Classical Heisenberg spins on the Shastry–Sutherland lattice, with J₁, J₂, J₅ and J₆

The infinite Shastry–Sutherland lattice has sites (1,−2), (−2,−1), (2,1), (−1,2), repeated with periods (6,0) and (0,6), with metric R² = x² + y². Each site has a classical unit vector S in three dimensions, and H = Σ J Sᵢ·Sⱼ, counting each pair once, with couplings labelled by symmetry class.

class | R² | example | pairs per site
1 | 8 | (4,−1) to (2,1) | 1/2
2 | 10 | (2,1) to (−1,2) | 2
5 | 34 | (1,−2) to (−4,1) | 2
6 | 36 | (−4,1) to (2,1) | 2

Bound the ground-state energy per site, E₀, for (J₁, J₂, J₅, J₆) = (10, 8, −2, −1), (−10, −3, 5, 5), (8, 3, 3, −1) and (20, 8, 20, 21).

Decimal bounds are rounded outwards (lower ones down, upper ones up). The field that saturates the spins is rounded up, and gaps come from the printed bounds.

The Luttinger–Tisza method relaxes |S| = 1 on every site to ⟨|S|²⟩ = 1 on average. The energy is then a quadratic form in Fourier modes, so E₀ ≥ min λ(k), where λ is the lowest eigenvalue of Λ = ½ Σ J e^(ik·r), summed over the separations r from one sublattice to another. Here k·r = ux + vy, and the sublattices are those of (2,1), (1,−2), (−1,2) and (−2,−1). The nonzero upper entries are
Λ₁₁ = Λ₂₂ = Λ₃₃ = Λ₄₄ = J₆(cos 6u + cos 6v)
Λ₁₂ = Λ₃₄ = (1/2)J₂(e^(i(−u+3v)) + e^(i(−u−3v))) + (1/2)J₅(e^(i(5u+3v)) + e^(i(5u−3v)))
Λ₁₃ = Λ₂₄ = (1/2)J₂(e^(i(3u+v)) + e^(i(−3u+v))) + (1/2)J₅(e^(i(3u−5v)) + e^(i(−3u−5v)))
Λ₁₄ = (1/2)J₁ e^(i(2u−2v))
Λ₂₃ = (1/2)J₁ e^(i(−2u−2v))

Symmetric points of the zone, with some exact eigenvalues, are:
k₁ = (0°, 0°): (J₁ − 4J₂ − 4J₅ + 4J₆)/2, (4J₆ − J₁)/2 (×2), (J₁ + 4J₂ + 4J₅ + 4J₆)/2
k₂ = (30°, 0°)
k₃ = (30°, 30°): (−J₁ − 4J₆)/2 (×2), (J₁ − 4J₆)/2 (×2)

For (10, 8, −2, −1), in terms of each class's mean C = ⟨Sᵢ·Sⱼ⟩, the energy per site is E = 5C₁ + 16C₂ − 4C₅ − 2C₆ ≥ −27. A squared sum of the spins a, b, c, … of a cluster is never negative, and averaging it over the cluster's symmetry images constrains these means. Brackets give the classes of its pairs. Elaborate squares can do better than simple ones, but are listed only where they match the best bound from λ.
On the triangle a (2,1), b (−1,2), c (1,4) [bc in class 1; ab, ac in 2], L₁ = ⟨|a + b + c|²⟩ = 3 + 2C₁ + 4C₂ ≥ 0.
On the 4-site cluster a (1,−2), b (−4,1), c (2,1), d (1,4) [ac, cd in 2; ab, bd in 5; ad, bc in 6], L₂ = ⟨|a − b + 2c + d|²⟩ = 7 + 8C₂ − 4C₅ − 2C₆ ≥ 0.
On a (4,−1), b (2,1), c (−1,2), d (1,4) [ab, cd in 1; bc, bd in 2; ac, ad in 5], ⟨|b + c + d − a|²⟩ = 4 + 4C₂ − 4C₅, so L₃ = 1 + C₂ − C₅ ≥ 0.
On (−4,1), (2,1), (1,4) [bc in 2; ac in 5; ab in 6], L₄ = ⟨|b + c − a|²⟩ = 3 + 2C₂ − 2C₅ − 2C₆ ≥ 0. So E + 27/2 = (5/2)L₁ + (1/2)L₂ + L₃ + (1/2)L₄ ≥ 0.
In floating point, λ = −9, −11.1803, −3 at the symmetric points. The least found is −12.5207, at k = (10.9°, 10.9°). A grid of N steps along each reciprocal period misses at most B(2π/N)²/8, where B sums bounds on Λ's second derivatives in those phases. With B = 34/3, the grids N = 8, 64, 8192 (refined only where needed, in interval arithmetic) have the least λ = −12.4911, −12.5192, −12.5207, and so prove E₀ ≥ −13.37, −12.533, −12.5208, in 0.1 s. The eigenvector there would need |S|² = (0.64, 1.36, 1.36, 0.64) on the sublattices.
Coplanar spins at azimuth k·r + φ on the site at r (one φ for each sublattice), with k = (0°, −17.8°), φ = (0°, 180°, −115.5°, 64.5°), all at polar angle 90° (as whenever none is given), have C = (−0.17537, −0.64102, 0.14935, 0.35548) and E ≤ −12.4415. So −12.5208 ≤ E₀ ≤ −12.4415. Relative to the size of the upper bound, the gaps were 117% (bonds), 8.5% (squares) and 0.64% (Luttinger–Tisza). The lower bound used only ⟨|S|²⟩ = 1, so it holds for every mode. The uniform mode has eigenvalue 15, so at magnetization M, E ≥ −12.5208 + 27.5208M², and a field h ≥ 55.05, which adds −hM, saturates the spins.

For (−10, −3, 5, 5), E = −5C₁ − 6C₂ + 10C₅ + 10C₆ ≥ −31.
On a (−4,1), b (2,1), c (−1,2), d (1,4) [cd in 1; ac, bc, bd in 2; ad in 5; ab in 6], ⟨|a + b − c + d|²⟩ = 4 − 2C₁ − 2C₂ + 2C₅ + 2C₆, so L₅ = 2 − C₁ − C₂ + C₅ + C₆ ≥ 0.
On (1,−2), (2,1), (1,4) [ab, bc in 2; ac in 6], L₆ = ⟨|a − b + c|²⟩ = 3 − 4C₂ + 2C₆ ≥ 0.
On (1,−2), (−4,1), (1,4) [ab, bc in 5; ac in 6], L₇ = ⟨|a + b + c|²⟩ = 3 + 4C₅ + 2C₆ ≥ 0. So E + 33/2 = 5L₅ + (1/4)L₆ + (5/4)L₇ + 2(1 + C₆) ≥ 0.
Here λ = 1, −9.4340, −15 at the symmetric points. The least found is −15.1290, at k = (25.9°, 25.9°). With B = 200/9, the grids N = 8, 64, 8192 have the least λ = −15, −15.1258, −15.1290, and so prove E₀ ≥ −16.8, −15.153, −15.1291. The eigenvector there would need |S|² = (1.78, 0.22, 0.22, 1.78) on the sublattices.
Coplanar spins with k = (30°, 30°), φ = (0°, 0°, 120°, 0°) have C = (1, 0, 0, −1) and E = −15. So −15.1291 ≤ E₀ ≤ −15. The gaps were 107% (bonds), 10% (squares) and 0.86% (Luttinger–Tisza).

For (8, 3, 3, −1), E = 4C₁ + 6C₂ + 6C₅ − 2C₆ ≥ −18.
On the sites of L₃, ⟨|a + b + c + d|²⟩ = 4 + 4C₁ + 4C₂ + 4C₅, so L₈ = 1 + C₁ + C₂ + C₅ ≥ 0. So E + 10 = 4L₈ + 2(1 + C₂) + 2(1 + C₅) + 2(1 − C₆) ≥ 0.
Here λ = −10, −4, −2 at the symmetric points. The least found is −10, at k₁.
Collinear spins with k = (0°, 0°), φ = (0°, 180°, 180°, 0°) have C = (1, −1, −1, 1) and E = −10. So E₀ = −10. The gaps were 80% (bonds) and 0 (squares).

For (20, 8, 20, 21), E = 10C₁ + 16C₂ + 40C₅ + 42C₆ ≥ −108.
On the sites of L₂, ⟨|a + b + c + d|²⟩ = 4 + 4C₂ + 4C₅ + 4C₆, so L₉ = 1 + C₂ + C₅ + C₆ ≥ 0.
On a (1,−2), b (−2,−1), c (−4,1), d (1,4) [bc in 1; ab in 2; ac, bd, cd in 5; ad in 6], ⟨|a + b + c + d|²⟩ = 4 + 2C₁ + 2C₂ + 6C₅ + 2C₆, so L₁₀ = 2 + C₁ + C₂ + 3C₅ + C₆ ≥ 0.
On the sites of L₅, ⟨|2a + 2b − c − d|²⟩ = 10 + 2C₁ − 12C₂ − 4C₅ + 8C₆, so L₁₁ = 5 + C₁ − 6C₂ − 2C₅ + 4C₆ ≥ 0. So E + 52 = 20L₉ + 8L₁₀ + 2L₁₁ + 6(1 + C₆) ≥ 0.
Here λ = −4, −15.6205, −52 at the symmetric points. The least found is −52, at k₃.
Coplanar spins with k = (30°, 30°), φ = (0°, 180°, 120°, 180°) have C = (−1, 0, 0, −1) and E = −52. So E₀ = −52. The gaps were 108% (bonds) and 0 (squares).